Choosing N-representability conditions beyond P, Q and G: 7 electrons in 7 orbitals of the radical [CH2]C(N)[SiH3]

The radical C₂H₈NSi (SMILES [CH2]C(N)[SiH3], with its heavy atoms numbered from the left). Bond lengths in Å: C2–Si 1.96; Si–H11 1.46. We keep 7 electrons in 7 localized ROHF/cc-pVDZ orbitals of the doublet, and freeze the other 34. Filled in the mean field: 1 = σ(C2–Si), 2 = σ(Si–H11), 3 = sp(N). Half filled: 4 = p(C1). Empty: 5 = σ*(C2–Si), 6 = σ*(Si–H11), 7 = outer sp(N) − hybrid(Si) + sp(H11). Outer orbitals lie beyond the valence shells.

H = Σ h_pq E_pq + ½ Σ (pq|rs)(E_pq E_rs − δ_qr E_ps), where E_pq = a_p†a_q + b_p†b_q, and a and b annihilate up and down electrons. Our bounds are for this finite model, defined by these rounded integrals, with h_pq = h_qp, (pq|rs) = (qp|rs) = (rs|pq) and all others zero. Repulsion integrals under 10 were replaced by their mean field. All energies are in millihartree.
h11 = −2480, h22 = −2199, h33 = −2305, h44 = −1596, h55 = −1739, h66 = −1545, h77 = −1175, h12 = −56, h13 = −53, h14 = −105, h15 = −101, h16 = −31, h23 = −11, h24 = −14, h25 = 89, h26 = −11, h27 = 118, h35 = 16, h36 = 12, h37 = 190, h45 = 52, h46 = −50, h47 = 2, h56 = 86, h57 = −6, h67 = 4
(11|11) = 569, (11|22) = 260, (11|33) = 272, (11|44) = 295, (11|55) = 456, (11|66) = 285, (11|77) = 248, (22|22) = 592, (22|33) = 193, (22|44) = 154, (22|55) = 288, (22|66) = 491, (22|77) = 287, (33|33) = 708, (33|44) = 197, (33|55) = 243, (33|66) = 191, (33|77) = 484, (44|44) = 499, (44|55) = 248, (44|66) = 179, (44|77) = 171, (55|55) = 418, (55|66) = 302, (55|77) = 238, (66|66) = 456, (66|77) = 258, (77|77) = 399
(14|14) = 33, (15|15) = 102, (16|16) = 12, (25|25) = 16, (26|26) = 111, (27|27) = 31, (37|37) = 101, (45|45) = 11, (56|56) = 21
(11|13) = −10, (11|14) = 57, (11|15) = 77, (11|16) = −14, (11|24) = 11, (11|25) = −28, (11|26) = 38, (11|27) = −21, (11|37) = −15, (11|56) = −29, (11|57) = −16, (22|14) = 35, (22|15) = −41, (22|16) = 25, (22|24) = −25, (22|26) = −81, (22|27) = −76, (22|45) = −26, (22|46) = 31, (22|56) = −12, (22|57) = 12, (33|13) = 10, (33|14) = 18, (33|15) = 35, (33|25) = −16, (33|35) = −16, (33|36) = −12, (33|37) = −151, (33|56) = −18, (33|67) = 12, (44|14) = −58, (44|15) = 30, (44|24) = 16, (44|26) = 15, (44|37) = −10, (44|45) = 33, (44|46) = −39, (55|14) = 45, (55|15) = 52, (55|25) = −15, (55|26) = 38, (55|27) = −23, (55|37) = −11, (55|56) = −15, (66|14) = 32, (66|15) = −40, (66|16) = 16, (66|24) = −16, (66|26) = −60, (66|27) = −52, (66|45) = −22, (66|46) = 26, (77|14) = 21, (77|25) = −12, (77|26) = −16, (77|27) = −17, (77|35) = −11, (77|37) = −81, (77|46) = 10, (77|56) = −15
(14|45) = −10, (14|46) = 11, (15|16) = −12, (15|45) = 21, (15|56) = −12, (16|56) = −10, (24|26) = 13, (25|56) = 15

How cheaply can we bound the energy E of the lowest doublet to within 0.3? The variational 2-RDM (two-electron reduced density matrix) lower bound, or bootstrap, is a semidefinite program. Its unknowns are the one- and two-body moments (expectation values), and it minimizes ⟨H⟩ under conditions that the true state meets. The moments that it finds, the minimizer, need not be those of any state. They can be taken real, and averaged over spin rotations. For an open shell, averaging over rotations makes the program smaller but the bound weaker. We start with the sum rules ⟨N⟩ = 7, ⟨E_pq N⟩ = 7⟨E_pq⟩ and ⟨S²⟩ = ¾, and with ⟨O†O⟩ ≥ 0 for every O that removes two electrons (the P condition), adds two (Q) or moves one (G). At each step we try further conditions, going on to larger ones, up to a limit, if none gains much. We shortlist them by their results, and from that list keep the cheapest that meets the target, or else the cheapest that gains at least two thirds as much as the best.

For orbital 1, say, α1 = a1†a1, β1 = b1†b1, α1′ = 1 − α1, n1 = E11, m1 = 2 − n1, S1 is its spin, and z1 and s1 project on zero and single occupation. A configuration lists the number of electrons in each orbital. The upper bound comes from a truncated configuration-interaction (CI) trial state, here multireference CISD (up to two electrons moved from 2221000 or 2021020), at −9561.222. Its main configurations, with their weights rounded down, are 2221000 98.0%, 2021020 0.73%, 0221200 0.70%, 2201002 0.22%, 1221100 0.07%, 1220200 0.06%. We build several such states with the help of full CI, which is affordable here, and pick one with a small error. Full CI also guides the search, by showing how much is left to gain. Numbers are computed in floating point unless they are called proved. Proved bounds are rounded outwards. Unproved energies and gains can be off by 1 in their last digit, as we round them so that they add up. Working uses the printed numbers, an expectation value given without working uses the unrounded moments, and a 0 may be a small number rounded.

Step 1. P, Q and G give −9564.535, which leaves a gap of 3.313. We show a few of the moments, rounded, in units of 10⁻⁴. We mostly pick ones that differ a lot from the trial state's, or that a test below depends on.
moment | meaning | trial state | minimizer
z2 | σ(Si–H11) empty | 78 | 90
m1m2 | holes in σ(C2–Si) times holes in σ(Si–H11) | 3 | 176
m2n5 | holes in σ(Si–H11) times electrons in σ*(C2–Si) | 7 | 178
S2·S4 | spin correlation of σ(Si–H11) and p(C1) | 0 | 35
S4·S6 | spin correlation of p(C1) and σ*(Si–H11) | −2 | −49
E61 | an electron from σ(C2–Si) to σ*(Si–H11) | 18 | −15
E51² | a pair from σ(C2–Si) to σ*(C2–Si) | −1679 | −1863
Against the trial state, the minimizer changes the terms of H that move no electrons by +4.79. Among the others, it saves most on moving an electron from σ(C2–Si) to σ*(Si–H11) (−2.19), then a pair from σ(C2–Si) to σ*(C2–Si) (−1.87), then a pair from σ(Si–H11) to σ*(Si–H11) (−1.03).

Erdahl's T1 condition is ⟨O†O + OO†⟩ ≥ 0 for any sum O of products of three annihilators. The three-body terms cancel. T2 is like T1, but for products of a creator followed by two annihilators. The negative eigenvalues of the whole T1 matrix, over spin orbitals, add up to −1105 in those units, with most weight on products of the orbitals 246 (18%), 145 (18%), 237 (5%) and 125 (4%). Those of T2 add up to −5219, led by 6†46 (6%), 1†14 (6%), 1†26 (4%) and 6†15 (4%).

To find the numbered tests, we scan thousands of simple inequalities at the minimizer, and pick a few that it breaks, favouring short ones with a large estimated gain.

(1) The spin of p(C1) can couple to σ(Si–H11) only while that holds one electron, and S2·S4 is −¾ in a singlet and ¼ in a triplet. So S2·S4 ≤ ¼ s2.
⟨¼ s2 − S2·S4⟩ = ¼(4) − 35 = −34, which is impossible. The trial state gives 0.3.

(2) X = β4 + β6 − α2′ takes integer values, so X(X − 1) ≥ 0.
⟨½X(X − 1)⟩ = ⟨α2′ − α2′β4 − α2′β6 + β4β6⟩ = 92 − 56 − 86 + 23 = −27, which is impossible. The trial state gives 2.3.

Braces limit O to some orbitals. Three sets in braces give the orbitals for each of O's three factors. Doublet or quartet limits O to that spin. We can ask that a few orbitals have a positive reduced density matrix, with only the electron numbers and spins that the other orbitals can complete. Its higher moments are new unknowns, shared with any other condition on those orbitals.
A condition's cost is its number of Lagrange multipliers: one for an equation or inequality, and r(r + 1)/2 for each spin block with r rows, which makes 3724 for P, Q and G. Its least eigenvalue is that of its matrix at the current minimizer, in the moments' units, with a row for each distinct product of operators. Its gain is the rise in the bound when we add it and solve again. A density matrix has a row for each allowed state. Higher moments are chosen to make the least eigenvalue as large as possible, even where kept conditions share them.
To search for good orbitals for a type of condition, we estimate the gains of many choices, solve with up to three of the most promising, and list the best. Other candidates may just take the orbitals of a numbered test. In all we solve with 17 conditions, and list 9.
condition | cost | least eigenvalue | gain
(1) alone | 1 | – | 0.103
density matrix of {2,4} | 15 | −17 | 0.123
T2 on {4,6} | 39 | −31 | 0.231
quartet T1 on {1,2,4,5,6} | 55 | −17 | 0.346
(2) for every choice of orbitals | 105 | – | 0.345
density matrix of {2,4,6} | 105 | −4.4 | 0.320
T2 on {1,5,6}†{4}{1,5,6} | 216 | −62 | 1.128
T1 on {1,4,5,6} | 220 | −55 | 1.171
T1 on {1,4}{4,5}{3,4,5,6} | 238 | −53 | 1.070
We keep T2 on {1,5,6}†{4}{1,5,6}, and the gap falls to 2.185.

Step 2.
moment | meaning | trial state | minimizer
m1m2 | holes in σ(C2–Si) times holes in σ(Si–H11) | 3 | 142
m2n5 | holes in σ(Si–H11) times electrons in σ*(C2–Si) | 7 | 143
m2n7 | holes in σ(Si–H11) times electrons in orbital 7 | 6 | 98
m3n7 | holes in sp(N) times electrons in orbital 7 | 90 | 112
E51² | a pair from σ(C2–Si) to σ*(C2–Si) | −1679 | −1786

The negative eigenvalues of T1 add up to −858, led by 246 (9%), 256 (8%), 145 (7%) and 237 (6%). Those of T2 add up to −3549, led by 6†27 (4%), 1†26 (3%), 6†37 (2%) and 2†26 (2%).

(3) X = α2′ + β3′ − β7 takes integer values, so X(X − 1) ≥ 0.
⟨½X(X − 1)⟩ = ⟨β7 + α2′β3′ − α2′β7 − β3′β7⟩ = 30 + 19 − 25 − 28 = −4, which is impossible. The trial state gives 0.1.

(4) This tests the amplitude for moving a pair from σ(C2–Si) to σ(Si–H11) with the T2 operators u = b1†a2b6 and v = b2†a1b6, writing (u,v) for ⟨u†v + vu†⟩.
(u,u) = ⟨β1′α2β6 + β1α2′β6′⟩ = ⟨α2′ − β1′α2′ + β1′β6 − α2′β6⟩ = 90 − 36 + 28 − 84 = −2, which is already impossible
(v,v) = ⟨α1β2′β6 + α1′β2β6′⟩ = ⟨α1′ − α1′β2′ − α1′β6 + β2′β6⟩ = 98 − 36 − 30 + 83 = 115
(u,v) = ⟨−a2†b2†b1a1⟩ = −26
For O = 5u + v, (O,O) = 25(−2) + 115 + 10(−26) = −195, which is impossible. The trial state gives 163.

We solve with 18 conditions, and list 8.
condition | cost | least eigenvalue | gain
(4) with any coefficients | 3 | −6.8 | 0.031
T2 on {1,3} | 39 | −2.9 | 0.011
quartet T1 on {1,2,4,5,6} | 55 | −15 | 0.170
T1 on {6}{2,5}{1,2,4} | 81 | −13 | 0.204
density matrix of {2,3,7} | 105 | −1.2 | 0.439
density matrix of {1,2,6} | 105 | −2.4 | 0.252
T1 on {2,3,6,7} | 220 | −16 | 0.255
T2 on {1,2,4}†{1,2}{2,6} | 276 | −16 | 0.131
We keep the density matrix of {2,3,7}, and the gap falls to 1.746.

Step 3.
moment | meaning | trial state | minimizer
z3 | sp(N) empty | 22 | 25
m1m2 | holes in σ(C2–Si) times holes in σ(Si–H11) | 3 | 158
m2n5 | holes in σ(Si–H11) times electrons in σ*(C2–Si) | 7 | 159
S3·S4 | spin correlation of sp(N) and p(C1) | 0 | 10
E51² | a pair from σ(C2–Si) to σ*(C2–Si) | −1679 | −1780

The negative eigenvalues of T1 add up to −618, led by 246 (12%), 256 (12%), 145 (11%) and 347 (6%). Those of T2 add up to −2470, led by 1†26 (5%), 5†15 (3%), 2†25 (3%) and 2†24 (3%).

(5) W = S1·S3 − 3 S3·S4 vanishes unless sp(N) has an unpaired electron. If only orbital 1 has one too, W ≥ −¾, and if only 4 has, W ≥ −¾. If both have, W is −½ in the quartet and ½ ± ½√13 in the doublets. So, rounding down, W ≥ −(11/8) s3.
⟨(11/8) s3 + S1·S3 − 3 S3·S4⟩ = (11/8)(2) + (−1) − 3(10) = −28.25, which is impossible. The trial state gives 0.9.

We solve with 18 conditions, and list 8.
condition | cost | least eigenvalue | gain
(5) alone | 1 | – | 0.011
T1 on {1,4,5} | 37 | −11 | 0.054
T2 on {1,3} | 39 | −3.2 | 0.015
T2 on {1,2,4}†{6}{1,2} | 99 | −14 | 0.117
density matrix of {1,3,4} | 105 | −1.3 | 0.044
quartet T1 on {1,2,3,4,5,6} | 210 | −16 | 0.206
T1 on {2,3,6,7} | 220 | −1.4 | 0.005
T1 on {1,2,4}{4,5,6}{4,5,6} | 328 | −25 | 0.413
The last addition has cut the gain of T1 on {2,3,6,7} from 0.255 to 0.005. We keep T1 on {1,2,4}{4,5,6}{4,5,6}, and the gap falls to 1.333.

Step 4. The unit is now 10⁻⁵.
moment | meaning | trial state | minimizer
z3 | sp(N) empty | 225 | 248
m1m2 | holes in σ(C2–Si) times holes in σ(Si–H11) | 35 | 1212
m2n5 | holes in σ(Si–H11) times electrons in σ*(C2–Si) | 70 | 1322
E31 | an electron from σ(C2–Si) to sp(N) | 81 | 239
E51² | a pair from σ(C2–Si) to σ*(C2–Si) | −16790 | −17374
Against the trial state, the minimizer changes the terms of H that move no electrons by +2.81. Among the others, it saves most on moving a pair from σ(C2–Si) to σ*(C2–Si) (−0.60), then an electron from σ(C2–Si) to σ*(Si–H11) (−0.49), then a pair from sp(N) to orbital 7 (−0.46).

The negative eigenvalues of T1 add up to −4317, led by 145 (9%), 246 (9%), 126 (7%) and 347 (7%). Those of T2 add up to −17448, led by 1†26 (3%), 4†26 (3%), 5†15 (3%) and 2†12 (3%).

(6) This tests the amplitude for moving an electron from σ(C2–Si) to sp(N) with the T2 operators u = b3†a1a3 and v = b1†a1a3.
(u,u) = ⟨α1α3β3′ + α1′α3′β3⟩ = ⟨β3′ + α1′α3′ − α1′β3′ − α3′β3′⟩ = 263 + 20 − 28 − 248 = 7
(v,v) = ⟨α1β1′α3 + α1′β1α3′⟩ = ⟨β1′ − α1′β1′ + α1′α3′ − β1′α3′⟩ = 915 − 807 + 20 − 28 = 100
(u,v) = ⟨−b3†b1 + b3†b1α1′ + b3†b1α3′⟩ = −119 + 14 + 17 = −88
For O = 2u + v, (O,O) = 4(7) + 100 + 4(−88) = −224, which is impossible. The trial state gives 76.

T2′ extends T2 by letting each of its two squares add its own single annihilators, on any of the same orbitals, to O.
We solve with 30 conditions, and list 12.
condition | cost | least eigenvalue | gain
(6) with any coefficients | 3 | −46 | 0.033
T2 on {1,3} | 39 | −46 | 0.033
(6) for every choice of orbitals | 42 | – | 0.034
T2 on {1,2}†{1}{2,4,6} | 99 | −68 | 0.029
T1 on {2,4}{4,6}{1,2,4} | 101 | −87 | 0.054
quartet T1 on {1,2,3,5,6,7} | 210 | −55 | 0.081
T1 on {1,2,5,6} | 220 | −68 | 0.116
T2′ on {1,2,6} | 606 | −242 | 0.072
T2 on {1,2,4}†{2,6}{1,2,4,6} | 786 | −162 | 0.140
T1 on {1,2,4,5,6} | 875 | −155 | 0.395
density matrices of {1,2,4,6} and {1,4,5,6} | 1886 | −7.5 | 0.796
T2′ on {2,4,5,6}†{1,2}{1,2,4,6} | 1921 | −163 | 0.409
The last addition has raised the gain of T2 on {1,3} from 0.015 to 0.033. We keep the density matrices of {1,2,4,6} and {1,4,5,6}, and the gap falls to 0.537.

Step 5.
moment | meaning | trial state | minimizer
m1n7 | holes in σ(C2–Si) times electrons in orbital 7 | 1 | 98
n5n7 | electrons in σ*(C2–Si) times electrons in orbital 7 | 0 | 117
E31 | an electron from σ(C2–Si) to sp(N) | 81 | 238
E73² | a pair from sp(N) to orbital 7 | −9426 | −9798
E31m1 | an electron from σ(C2–Si) to sp(N), times holes in σ(C2–Si) | 55 | 13

The negative eigenvalues of T1 add up to −1936, led by 357 (11%), 347 (11%), 137 (8%) and 157 (8%). Those of T2 add up to −6655, led by 3†34 (4%), 5†45 (4%), 3†35 (4%) and 3†13 (3%).

(7) This tests the amplitude for moving an electron from σ(C2–Si) to sp(N) with the T2 operators u = b3†a1a3, v = b1†a1a3 and w = b1†a3a4.
(u,u) = ⟨α1α3β3′ + α1′α3′β3⟩ = ⟨β3′ + α1′α3′ − α1′β3′ − α3′β3′⟩ = 259 + 5 − 14 − 243 = 7
(v,v) = ⟨α1β1′α3 + α1′β1α3′⟩ = ⟨β1′ − α1′β1′ + α1′α3′ − β1′α3′⟩ = 871 − 765 + 5 − 14 = 97
(w,w) = ⟨β1′α3α4 + β1α3′α4′⟩ = ⟨α3′ − β1′α3′ + β1′α4 − α3′α4⟩ = 259 − 14 + 395 − 131 = 509
(u,v) = ⟨−b3†b1 + b3†b1α1′ + b3†b1α3′⟩ = −119 + 6 + 18 = −95
(u,w) = ⟨a4†b3†b1a1⟩ = −6
(v,w) = ⟨−a4†a1β1′ + a4†a1α3′⟩ = −(−116) + (−14) = 102
For O = 8u + 5v − w, (O,O) = 64(7) + 25(97) + 509 + 80(−95) − 16(−6) − 10(102) = −5142, which is impossible. The trial state gives 1418. Mixing in 5142/6560 ≈ 78% of the trial state would repair it, so alone it can close at most that much of the gap.

We solve with 19 conditions, and list 12. From a long list like this one we also drop some at random, but never the best of all.
condition | cost | least eigenvalue | gain
(7) alone | 1 | – | 0.042
density matrix of {1,3,4} | 105 | −3.9 | 0.057
T2 on {1,3}†{5,6}{1,3,7} | 378 | −46 | 0.043
density matrices of {1,2,3}, {1,3,4}, {1,3,5} and {1,3,7} | 420 | −3.9 | 0.098
T2 on {1,3,7} | 423 | −54 | 0.054
T1 on {1,3,7}{1,2,3,5}{3,5,6,7} | 1675 | −48 | 0.084
T2′ on {2,4,5,6}†{1,2}{1,2,4,6} | 1921 | −7.2 | 0.007
T1 on {1,2,3,5,6,7} | 2695 | −50 | 0.142
quartet T2 on {1,3,6,7}†{1,3,4,5,6,7}{2,3,4,5,6,7} | 3570 | −63 | 0.103
all of T1 | 6958 | −88 | 0.236
T2′ on {1,3,5,6,7} | 10455 | −90 | 0.133
T2 on {1,2,3,6,7}†{1,2,3,7}{3,5,6,7} | 12015 | −58 | 0.151
We keep all of T1, and the gap falls to 0.301.

Step 6. The unit is now 10⁻⁶.
moment | meaning | trial state | minimizer
z3 | sp(N) empty | 2249 | 2381
m1n7 | holes in σ(C2–Si) times electrons in orbital 7 | 10 | 629
n5n7 | electrons in σ*(C2–Si) times electrons in orbital 7 | 1 | 756
E31 | an electron from σ(C2–Si) to sp(N) | 811 | 1291
E73² | a pair from sp(N) to orbital 7 | −94262 | −97103

The negative eigenvalues of T2 add up to −5850, led by 7†37 (6%), 2†37 (6%), 3†13 (5%) and 3†35 (5%).

(8) This tests the amplitude for moving an electron from σ(C2–Si) to sp(N) with the T2 operators u = b3†a1a3, v = b7†a1a7 and w = b1†a1a3.
(u,u) = ⟨α1α3β3′ + α1′α3′β3⟩ = ⟨β3′ + α1′α3′ − α1′β3′ − α3′β3′⟩ = 2439 + 33 − 59 − 2381 = 32
(v,v) = ⟨α1α7β7′ + α1′α7′β7⟩ = ⟨α7 − α1′α7 + α1′β7 − α7β7⟩ = 2552 − 158 + 157 − 2526 = 25
(w,w) = ⟨α1β1′α3 + α1′β1α3′⟩ = ⟨β1′ − α1′β1′ + α1′α3′ − β1′α3′⟩ = 8534 − 7514 + 33 − 59 = 994
(u,v) = ⟨−a3†b7†b3a7⟩ = −16
(u,w) = ⟨−b3†b1 + b3†b1α1′ + b3†b1α3′⟩ = −646 + 280 + 113 = −253
(v,w) = ⟨−a3†b7†b1a7⟩ = −1
For O = 5u + 2v + w, (O,O) = 25(32) + 4(25) + 994 + 20(−16) + 10(−253) + 4(−1) = −960, which is impossible. The trial state gives 583.

condition | cost | least eigenvalue | gain
T2 on {1,3,7} | 423 | −46 | 0.005
T2 on {1,2,4,5,6} | 9150 | −137 | 0.019
T2 on {1,2,3,6,7}†{1,2,3,7}{3,5,6,7} | 12015 | −91 | 0.024
T2 on {2,3,5,6,7}†{1,2,3,7}{3,5,6,7} | 12015 | −75 | 0.022
We keep T2 on {1,3,7}, and the gap falls to 0.296.

These six additions cost 9916, and meet the target. Leaving out each addition in turn would lose 0.000, 0.019, 0.000, 0.368, 0.187 and 0.005. So T1 on {1,2,4}{4,5,6}{4,5,6}, the costliest that the target can spare, could now be dropped, which would save 328 and leave a gap of 0.296. For comparison, P, Q and G would leave 0.767 with all of T1 at a cost of 6958, or 0.126 with all of T2′ at a cost of 74781.

For the member of the multiplet with Sz = S, which S₊ annihilates, instead of the average over rotations, P, Q and G alone would cost 10675 and leave an energy gap of 1.206.

For the conditions that we kept, the Lagrange multipliers write H as a constant plus terms with nonnegative expectation values (a sum-of-squares certificate, too long to print). Rounding them and the trial state, checking in exact arithmetic and rounding the result outwards proves −9561.518 ≤ E ≤ −9561.221.
Evaluating the certificate in the trial state shows where the remaining gap is, rounded so as to add up: 0.032 in P, 0.020 in Q, 0.099 in G, 0.028 in the density matrix of {2,3,7}, 0.036 in the density matrices of {1,2,4,6} and {1,4,5,6}, 0.078 in all of T1 and 0.003 in T2 on {1,3,7}. The other conditions have under 0.001 each. Full CI gives −9561.317, so 0.095 of the gap is the trial state's own error.